Magnetization curves of an Ising model on the edge-centred cubic lattice, with J₁, J₂, J₃ and J₃′

The infinite edge-centred cubic lattice consists of the integer points (x, y, z) with no odd coordinate (type A) or one (type B), with metric R² = x² + y² + z². Each site has a spin σ = ±1, and H = Σ J σᵢσⱼ, counting each pair once, with couplings labelled by symmetry class.

class | R² | example | pairs per site
1 | 1 | (0,0,0) to (1,0,0), A–B | 3/2
2 | 2 | (1,0,0) to (0,1,0), B–B | 3
3 | 4 | (0,1,0) to (2,1,0), B–B, no site at its midpoint | 3/2
3′ | 4 | (0,0,0) to (2,0,0), A–A | 3/4

Bound the least energy per site E₀ at each magnetization M from 0 to 1, for (J₁, J₂, J₃, J₃′) = (10, 1, 2, 1), (5, 3, 3, 5) and (3, 2, 1, −1).

With spatial averages M = ⟨σ⟩ and C = ⟨σᵢσⱼ⟩, the energy per site is E = (3/2)J₁C₁ + 3J₂C₂ + (3/2)J₃C₃ + (3/4)J₃′C₃′. An inequality that holds in every state of a small cluster can be averaged over all the cluster's symmetry images. That makes it a linear constraint on these moments in any configuration, periodic or not. Below, a, b, c, … are the values on a cluster's sites, in order, and brackets give the classes of their pairs. Coexisting domains of two structures attain the chord between their points (M, E). Kanamori's method proves a chord to be E₀ by writing E minus the chord as a sum of nonnegative terms. Overall M = (M_A + 3M_B)/4.

For (10, 1, 2, 1), E = 15C₁ + 3C₂ + 3C₃ + (3/4)C₃′. A search of periodic cells suggests these structures, with moments (M_A, M_B, C₁, C₂, C₃, C₃′):
I: σ = +1 only at (0,0,0), (2,1,0), (1,2,0), (2,0,1), (0,2,1), (1,0,2), (0,1,2), with periods (2,2,2), (2,−2,2), (−2,2,2) (16-site cell); (−1/2, 0, −1/2, 0, −1, 0); M = −1/8, E = −21/2
II: σ = −1 only at (0,0,0), (2,1,0), (1,2,0), (2,0,1), (0,2,1), (1,0,2), (0,1,2), with periods (2,2,2), (2,−2,2), (−2,2,2) (16-site cell); (1/2, 0, −1/2, 0, −1, 0); M = 1/8, E = −21/2
III: σ = −1 on type A and σ = +1 on type B; (−1, 1, −1, 1, 1, 1); M = 1/2, E = −33/4
IV: σ = −1 only where x + y + z ≡ 0 mod 4 (8-site cell); (0, 1, 0, 1, 1, −1); M = 3/4, E = 21/4
V: σ = +1 everywhere; (1, 1, 1, 1, 1, 1); M = 1, E = 87/4

On the right triangle a (1,0,0), b (0,1,0), c (2,1,0) [types BBB; ab, ac in class 2; bc in 3], ⟨(b+c−a)²⟩ = 3 − 4C₂ + 2C₃ ≥ 1, as the sum is odd, so L₁ = 1 − 2C₂ + C₃ ≥ 0.
On the straight row a (0,0,0), b (1,0,0), c (2,0,0) [types ABA; ab, bc in 1; ac in 3′], (a+b+c)² ≥ 1 gives L₂ = 1 + 2C₁ + C₃′ ≥ 0.
On (0,0,0), (1,0,0), (0,1,0) [types ABB; ab, ac in 1; bc in 2], (a+b+c)² ≥ 1 gives L₃ = 1 + 2C₁ + C₂ ≥ 0.
Chord I–II is exact, as E + 21/2 = (15/8)L₁ + (3/4)L₂ + (27/4)L₃ + (9/8)(1 + C₃) ≥ 0.
On (0,0,0), (1,0,0) [types AB; in class 1], L₄ = ⟨(1−a)(1−b)⟩ = 1 − M_A − M_B + C₁ ≥ 0.
On (0,1,0), (2,1,0) [types BB; in class 3], L₅ = ⟨(1−a)(1−b)⟩ = 1 − 2M_B + C₃ ≥ 0.
Chord II–III is exact, as E − (6M − 45/4) = (3/2)L₁ + (3/4)L₂ + 6L₃ + (3/2)L₄ + (3/2)L₅ ≥ 0.
On (1,0,0), (0,1,0) [types BB; in class 2], L₆ = ⟨(1−a)(1−b)⟩ = 1 − 2M_B + C₂ ≥ 0.
Chord III–IV is exact, as E − (54M − 141/4) = (3/4)L₂ + (27/2)L₄ + 3L₅ + 3L₆ + 15(1 − M_B) ≥ 0.
On (0,0,0), (2,0,0) [types AA; in class 3′], L₇ = ⟨(1−a)(1−b)⟩ = 1 − 2M_A + C₃′ ≥ 0.
Chord IV–V is exact, as E − (66M − 177/4) = 15L₄ + 3L₅ + 3L₆ + (3/4)L₇ + (45/2)(1 − M_B) ≥ 0.

So in a field, with energy E − hM, M = 1/8 for 0 < h < 6, M = 1/2 for 6 < h < 54, M = 3/4 for 54 < h < 66 and M = 1 for h > 66. A linear program at fixed M also bounds E₀, starting from the range that the one-site moments leave each term alone (Fréchet's inequalities). The table gives its bound at the M of II, III and IV as larger clusters are admitted, and the worst gap there, relative to the 219/16 by which III beats a random arrangement with the same M, which has E = 87/16.

M | 1/8 | 1/2 | 3/4 | gap
each term alone (Fréchet) | −147/8 | −33/4 | 21/4 | 58%
plus L on ≤ 3 sites | −21/2 | −33/4 | 21/4 | 0

For (5, 3, 3, 5), E = (15/2)C₁ + 9C₂ + (9/2)C₃ + (15/4)C₃′. The candidates are:
I: M = −1/8, E = −33/4
II: M = 1/8, E = −33/4
VI: σ = −1 only at (0,0,0), (2,1,0), (2,2,0), (2,3,0), (0,0,1), (2,0,2), (0,2,2), (1,2,2), (3,2,2), (0,0,3), with periods (4,0,0), (0,4,0), (0,0,4) (32-site cell); (0, 1/2, 0, 0, 0, −1); M = 3/8, E = −15/4
VII: σ = −1 only at (0,0,0), (1,2,0), (3,2,0), (2,0,1), (0,1,2), (2,2,2), (0,3,2), (2,0,3), with periods (4,0,0), (0,4,0), (0,0,4) (32-site cell); (1/2, 1/2, 0, 0, 0, 0); M = 1/2, E = 0
IV: M = 3/4, E = 39/4
V: M = 1, E = 99/4

On the sites of L₁, (a+b+c)² ≥ 1 gives L₈ = 1 + 2C₂ + C₃ ≥ 0.
Chord I–II is exact, as E + 33/4 = (15/4)L₂ + (9/2)L₈ ≥ 0.
On the square a (1,0,0), b (0,1,0), c (2,1,0), d (1,2,0) [types BBBB; ab, ac, bd, cd in 2; ad, bc in 3], ⟨(a+b+c+d−1)²⟩ = 5 − 8M_B + 8C₂ + 4C₃ ≥ 1, so L₉ = 1 − 2M_B + 2C₂ + C₃ ≥ 0.
On a (0,0,0), b (1,0,0), c (2,0,0), d (0,1,0), e (2,1,0), f (0,2,0), g (1,2,0) [types ABABBAB], add these lines, whose means follow the arrows:
  −2(c + f) − 4a → −8M_A
  −2(e + g) − 4(b + d) → −12M_B
  2(ab + ad) + bc + ce + df + fg → 8C₁
  2bd + be + dg → 4C₂
  bg + de → 2C₃
  2(ac + af) → 4C₃′
  bf + cd − (cg + ef) → 0, in a further class 4, with R² = 5
Over 2⁷ states the least sum is −10, so L₁₀ = 5 − 4M_A − 6M_B + 4C₁ + 2C₂ + C₃ + 2C₃′ ≥ 0.
Chord II–VI is exact, as E − (18M − 21/2) = (3/2)L₂ + (27/8)L₉ + (9/8)L₁₀ ≥ 0.
Chord VI–VII is exact, as E − (30M − 15) = (3/2)L₅ + 3L₆ + (9/8)L₉ + (15/8)L₁₀ ≥ 0.
Chord VII–IV is exact, as E − (39M − 39/2) = (9/4)L₄ + (51/16)L₅ + (51/8)L₆ + (9/8)L₇ + (21/16)L₁₀ ≥ 0.
Chord IV–V is exact, as E − (60M − 141/4) = (9/2)L₁ + (15/2)L₄ + 18L₆ + (15/4)L₇ + (3/2)(1 − M_B) ≥ 0.
So M = 1/8 for 0 < h < 18, M = 3/8 for 18 < h < 30, M = 1/2 for 30 < h < 39, M = 3/4 for 39 < h < 60 and M = 1 for h > 60. At M = 1/8 the linear program's bound, with Fréchet's inequalities always kept, drops from −33/4 to −189/20 without L₂. No other single L matters there.

For (3, 2, 1, −1), E = (9/2)C₁ + 6C₂ + (3/2)C₃ − (3/4)C₃′. The candidates are:
I: M = −1/8, E = −15/4
II: M = 1/8, E = −15/4
VIII: σ = −1 only at (0,0,−1), (0,1,0), (0,3,0), (0,0,1), (1,0,2), (1,2,2), with periods (2,2,0), (2,−2,0), (2,0,4) (16-site cell); (1, 0, 0, −1/3, −1/3, 1); M = 1/4, E = −13/4
IX: σ = −1 only at (0,1,0), (1,0,2), with periods (2,0,0), (0,2,0), (0,0,4) (8-site cell); (1, 1/3, 1/3, −1/3, 1/3, 1); M = 1/2, E = −3/4
X: σ = −1 only at (1,2,0), (3,2,0), (0,0,1), (2,1,2), (2,3,2), (0,0,3), with periods (4,0,0), (0,4,0), (0,0,4) (32-site cell); (1, 1/2, 1/2, 0, 0, 1); M = 5/8, E = 3/2
V: M = 1, E = 45/4

On a (0,0,0), b (1,0,0), c (2,0,0), d (0,1,0), e (0,0,1) [types ABABB; ab, ad, ae, bc in 1; bd, be, de in 2; ac in 3′; cd, ce in 4], ⟨(a+b−c+d+e)²⟩ = 5 + 4C₁ + 6C₂ − 2C₃′ − 4C₄ ≥ 1, so 2 + 2C₁ + 3C₂ − C₃′ − 2C₄ ≥ 0. On a (0,0,0), b (1,0,0), c (0,1,0), d (2,1,0), e (1,2,0) [types ABBBB; ab, ac in 1; bc, bd, ce, de in 2; be, cd in 3; ad, ae in 4], ⟨(a+b+c+d+e)²⟩ = 5 + 4C₁ + 8C₂ + 4C₃ + 4C₄ ≥ 1, so 1 + C₁ + 2C₂ + C₃ + C₄ ≥ 0. Adding these two with weights 1 and 2 cancels C₄ and leaves L₁₁ = 4 + 4C₁ + 7C₂ + 2C₃ − C₃′ ≥ 0.
Chord I–II is exact, as E + 15/4 = (3/4)L₃ + (3/4)L₁₁ ≥ 0.
On the tetrahedron a (0,0,0), b (1,0,0), c (0,1,0), d (0,0,1) [types ABBB; ab, ac, ad in 1; bc, bd, cd in 2], ⟨(a+b+c+d−1)²⟩ = 5 − 2M_A − 6M_B + 6C₁ + 6C₂ ≥ 1, so L₁₂ = 2 − M_A − 3M_B + 3C₁ + 3C₂ ≥ 0.
On (0,0,0), (2,0,0), (0,1,0) [types AAB; ac in 1; ab in 3′; bc in 4], (a−b+c)² ≥ 1 gives 1 + C₁ − C₃′ − C₄ ≥ 0. On a (0,0,0), b (1,0,0), c (0,1,0), d (2,1,0), e (1,2,0) [types ABBBB; ab, ac in 1; bc, bd, ce, de in 2; be, cd in 3; ad, ae in 4], ⟨(a+b+c+d+e)²⟩ = 5 + 4C₁ + 8C₂ + 4C₃ + 4C₄ ≥ 1, so 1 + C₁ + 2C₂ + C₃ + C₄ ≥ 0. Adding these two cancels C₄ and leaves L₁₃ = 2 + 2C₁ + 2C₂ + C₃ − C₃′ ≥ 0.
Chord II–VIII is exact, as E − (4M − 17/4) = (3/4)L₈ + L₁₂ + (3/4)L₁₃ ≥ 0.
Chord VIII–IX is exact, as E − (10M − 23/4) = (3/2)L₄ + (3/2)L₉ + L₁₂ + (3/4)(1 − C₃′) ≥ 0.
Chord IX–X is exact, as E − (18M − 39/4) = (9/2)L₄ + 3L₆ + (3/2)L₉ + (3/4)(1 − C₃′) ≥ 0.
Chord X–V is exact, as E − (26M − 59/4) = (9/2)L₄ + (3/2)L₅ + 6L₆ + 2(1 − M_A) + (3/4)(1 − C₃′) ≥ 0.
So M = 1/8 for 0 < h < 4, M = 1/4 for 4 < h < 10, M = 1/2 for 10 < h < 18, M = 5/8 for 18 < h < 26 and M = 1 for h > 26. At M = 1/4 the linear program's bound drops from −13/4 to −15/4 without L₁₂. No other single L matters there.

The searches whose results were kept took 0.5 s, with candidate clusters and inequalities already listed.